Certified correlations of the spin-½ Heisenberg J₁–J₂ chain with ring exchange

Each site n ∈ ℤ has a spin Sₙ of length ½ (ħ = 1), and

H = Σₙ [Sₙ·Sₙ₊₁ + Sₙ·Sₙ₊₂ + 0.1 R(Sₙ, Sₙ₊₁, Sₙ₊₃, Sₙ₊₂)],

where R is the cyclic permutation of four spins plus its inverse. Bound the mean of O = R(Sₙ, Sₙ₊₁, Sₙ₊₃, Sₙ₊₂), averaged over n, in every ground state, and then other correlations.

Bounds, including those on probabilities, are rounded outwards (lower ones down, upper ones up). Widths and probabilities come from the printed bounds.

The spectrum of O runs from −2 to 2. A matrix-product state of bond dimension χ = 48 has energy at most U = −0.4481 per site. A ground state of H is a trial state for H + tΣₙO, so if that operator's energy is at least L(t), then t⟨O⟩ ≥ L(t) − U.

For t = 0.5, that operator is the sum of the translates of

K = 0.1 S₁·S₂ + 0.29 S₂·S₃ + 0.22 S₃·S₄ + 0.29 S₄·S₅ + 0.1 S₅·S₆ + 0.205 S₁·S₃ + 0.295 S₂·S₄ + 0.295 S₃·S₅ + 0.205 S₄·S₆ + 0.245 R(S₁, S₂, S₄, S₃) + 0.11 R(S₂, S₃, S₅, S₄) + 0.245 R(S₃, S₄, S₆, S₅).

The sectors of K begin at −1.251 for total spin 0, −1.257 for 1, −0.741 for 2 and 1.7 for 3. So ⟨O⟩ ≥ (−1.257 + 0.4481)/0.5 ≥ −1.618.

For t = −0.25, take

K = 0.09 S₁·S₂ + 0.41 S₂·S₃ + 0.41 S₃·S₄ + 0.09 S₄·S₅ + 0.57 S₁·S₃ − 0.14 S₂·S₄ + 0.57 S₃·S₅ − 0.075 R(S₁, S₂, S₄, S₃) − 0.075 R(S₂, S₃, S₅, S₄).

The sectors of K begin at −0.668 for total spin ½, −0.661 for 3/2 and 0.2 for 5/2. So ⟨O⟩ ≤ (−0.668 + 0.4481)/(−0.25) ≤ 0.880.

Averaged over translations, any state's density matrix on S₁…S₉ has equal marginals on its first and last eight spins. Minimizing the energy over all such matrices, at round values of t picked with hindsight from the optimization below, gives:

t | L(t) | ⟨O⟩
−0.2 | −0.5654 | ≤ 0.587
−0.1 | −0.5011 | ≤ 0.530
−0.05 | −0.4746 | ≤ 0.530
0.02 | −0.46734 | ≥ −0.962
0.05 | −0.4843 | ≥ −0.724
0.1 | −0.5358 | ≥ −0.877

With t optimized for each side, and shown rounded, the interval closes as follows. Each row rests on separate certificates, which are not printed. At infinite t, H drops out, which leaves a bound on O alone, such as an end of its spectrum. Widths are fractions of the operator's spectral range.

cluster | L(0) | best t (lower, upper) | ⟨O⟩ | width | time
S₁…S₄ | −0.65001 | ∞, −1.41 | −2 to 1.186 | 80% | 0.03 s
S₁…S₅ | −0.526 | ∞, −0.1694 | −2 to 0.867 | 72% | 0.04 s
S₁…S₆ | −0.493 | 0.214052, −0.1697 | −1.421 to 0.717 | 53% | 0.06 s
S₁…S₇ | −0.485 | 0.05627, −0.155 | −0.990 to 0.602 | 40% | 0.08 s
S₁…S₈ | −0.478 | 0.05498, −0.17 | −0.842 to 0.594 | 36% | 0.1 s
S₁…S₉ | −0.464 | 0.056, −0.0708 | −0.721 to 0.505 | 31% | 0.6 s

Without any U, S₁…S₉ allows −1.282 to 2; with U = −0.24999 (χ = 1), −1.282 to 0.889; with U = −0.389 (χ = 2), −1.282 to 0.726; with U = −0.43 (χ = 4), −1.017 to 0.671; with U = −0.4437 (χ = 8), −0.797 to 0.563.

The same method bounds other means. The last two columns, from the density matrix that gives L(0) and from the trial state, are uncertified.

operator | spectral range | proved on S₁…S₉ | width | at L(0) | trial state
Sₙ·Sₙ₊₁ | 1 | −0.139 to 0.005 | 14% | −0.048 | −0.068
Sₙ·Sₙ₊₂ | 1 | −0.468 to −0.290 | 18% | −0.411 | −0.405
R(Sₙ, Sₙ₊₁, Sₙ₊₃, Sₙ₊₂) | 4 | −0.721 to 0.505 | 31% | −0.054 | 0.251
Sₙ·Sₙ₊₃ | 1 | −0.045 to 0.148 | 19% | 0.020 | 0.081
Sₙ·Sₙ₊₄ | 1 | −0.004 to 0.236 | 24% | 0.157 | 0.150
Sₙ·Sₙ₊₅ | 1 | −0.235 to 0.056 | 29% | −0.054 | −0.082
Sₙ·Sₙ₊₆ | 1 | −0.311 to 0.128 | 44% | −0.093 | −0.104
Sₙ·Sₙ₊₇ | 1 | −0.300 to 0.224 | 52% | −0.066 | 0.059

These averages over n have consequences. The spins Sₙ and Sₙ₊₂ are entangled for at least some n, as −0.29 < −0.25, the limit for separable states, and form a singlet with mean probability 54.0 to 71.8%. The signs of ⟨Sₙ·Sₙ₊₁⟩, ⟨R(Sₙ, Sₙ₊₁, Sₙ₊₃, Sₙ₊₂)⟩, ⟨Sₙ·Sₙ₊₃⟩, ⟨Sₙ·Sₙ₊₄⟩, ⟨Sₙ·Sₙ₊₅⟩, ⟨Sₙ·Sₙ₊₆⟩ and ⟨Sₙ·Sₙ₊₇⟩ stay open.